Ground-state bootstrap of a double well coupled to two harmonic modes

On the whole of ℝ³, with ħ = 1, H = ½(p_x² + p_y² + p_z²) + V and
  V = 0.5(x² − 2)² + y² + 2x²y² + 2(z − y)².
Bound the ground energy E₀ on both sides.

Bounds, including derived ones, are rounded outwards (lower ones down, upper ones up). Widths and growth factors come from the printed numbers, and keep two significant digits.

Expanded, V = 0.5x⁴ + 2x²y² − 2x² + 3y² − 4yz + 2z² + 2. The ground state is invariant under x → −x and (y, z) → (−y, −z). The partial derivatives of V are
  V_x = 2x³ + 4xy² − 4x
  V_y = 4x²y + 6y − 4z
  V_z = −4y + 4z
Stationarity, ⟨[H, O]⟩ = 0, gives
  O = xp_x: ⟨p_x²⟩ = 2⟨x⁴⟩ + 4⟨x²y²⟩ − 4⟨x²⟩
  O = yp_y: ⟨p_y²⟩ = 4⟨x²y²⟩ + 6⟨y²⟩ − 4⟨yz⟩
  O = zp_z: ⟨p_z²⟩ = −4⟨yz⟩ + 4⟨z²⟩
  O = yp_z − zp_y: −4⟨x²yz⟩ − 4⟨y²⟩ − 2⟨yz⟩ + 4⟨z²⟩ = 0
So E₀ = ⟨ε⟩, with ε = 1.5x⁴ + 6x²y² − 4x² + 6y² − 8yz + 4z² + 2.

Every state has ⟨O†O⟩ ≥ 0, and the ground state also has ⟨O†[H, O]⟩ ≥ 0, as O cannot lower its energy. For O = ∂_x + W, with a polynomial W, these are ⟨P⟩ ≥ 0 and ⟨N⟩ ≥ 0, where
  P = xV_x + W² − W_x, N = ½V_xx − 2WV_x + 0.5|∇W|², and likewise in the other variables.

From below:
  O = ∂_x + 0.2x: P₁ = 2x⁴ + 4x²y² − 3.96x² − 0.2
  O = ∂_y + 2.2y − z: P₂ = 4x²y² + 10.84y² − 8.4yz + z² − 2.2
  O = ∂_z − y + 1.7z: P₃ = y² − 7.4yz + 6.89z² − 1.7
  ε − 0.5P₁ − 0.5P₂ − 0.5P₃ = 0.5x⁴ + 2x²y² − 2.02x² + 0.08y² − 0.1yz + 0.055z² + 4.05
This equals 1.96 + 2x²y² + Σ vᵀGv, where the positive pivots of G's Gaussian elimination show that it is a sum of squares:
  v = (x², 1), G = [0.5, −1.01; −1.01, 2.09], pivots ≈ 0.50, 0.050
  v = (z, y), G = [0.055, −0.05; −0.05, 0.08], pivots ≈ 0.055, 0.035
Hence E₀ ≥ 1.96.

Give weight 1 to x and y and weight 2 to z and each momentum. Both conditions, for all O up to a total weight, and stationarity, for products of two such O, form a semidefinite program in the moments. Its least and greatest ⟨H⟩ bound E₀, and its duals are checked exactly. The width between the bounds is relative to the zero-point energy, E₀ − min V ≈ 3.62.

constraints | free moments | lower | upper | width | seconds
⟨V⟩ with position moments only | 7 | 0 | none | — | 0.05
weight 2, without ⟨O†[H, O]⟩ ≥ 0 | 7 | 2.04 | none | — | 0.06
weight 2 (10 operators) | 7 | 2.04 | 4.22 | 0.60 | 0.1
weight 3 (22 operators) | 20 | 3.549 | 3.91 | 0.10 | 0.3
weight 4 (49 operators) | 38 | 3.6161 | 3.715 | 0.027 | 0.8
weight 5 (91 operators) | 81 | 3.617467 | 3.61832 | 2.4×10⁻⁴ | 5
weight 6 (168 operators) | 131 | 3.61749325 | 3.6174946 | 3.7×10⁻⁷ | 50
weight 7 (280 operators) | 237 | 3.61749345 | 3.61749346 | 2.8×10⁻⁹ | 280

Trial states give E₀ ≤ 3.80 (Hartree product) and E₀ ≤ 3.61749427 (34 oscillator states a variable). The bootstrap's upper bound passes the first at weight 4.

With constraints left out at weight 5, each bound's distance from the opposite end of the best interval, [3.61749345, 3.61749346], grows by the factor in brackets:

restriction | lower | upper
no product of two momenta | 3.6161 (×53) | 3.710 (×110)
no O above weight 2 mixes variables | 3.530 (×3300) | 3.85 (×280)
no O above weight 2 mixes three variables | 3.617459 (×1.3) | 3.6216 (×5.0)
⟨O†O⟩ only without momenta | 3.61696 (×20) | 3.640 (×27)
⟨O†[H, O]⟩ ≥ 0 only to weight 4, stationarity kept | 3.6161 (×53) | 3.715 (×120)

The same constraints bound other means. The further columns are uncertified.

mean of | certified at weight 5 | a loose optimum at weight 2, without ⟨O†[H, O]⟩ ≥ 0 | Hartree product state
x² | [1.0055, 1.0068] | 2.030 | 1.05
y² | [0.20033, 0.20042] | 0.31 | 0.16
z² | [0.32120, 0.32126] | 0.39 | 0.25
x²y² | [0.16757, 0.16774] | 0 within 10⁻⁴ | 0.16
yz | [0.09481, 0.09488] | 0.18 | 0 within 10⁻⁴
x²z² | [0.30749, 0.30783] | not fixed | 0.26
x⁴ | [1.9372, 1.9404] | 4.122 | 2.04
p_x² | [0.5224, 0.5247] | 0.12 | 0.54

The loose optimum has ⟨x⁴⟩/⟨x²⟩² = 1.00, as if |x| took a single value, while the true ratio is in [1.911, 1.920]. O = x − 0.1x³ − 0.04xy² has zero mean, ⟨O[H, O]⟩ ≤ 0.2802 and ⟨O²⟩ ≥ 0.6565, so E₁ − E₀ ≤ 0.427 (diagonalization gives 0.409). The variance of x is at least 1.005, so the dipole sum rule makes its polarizability at least 4 × 1.005² ≥ 4.040.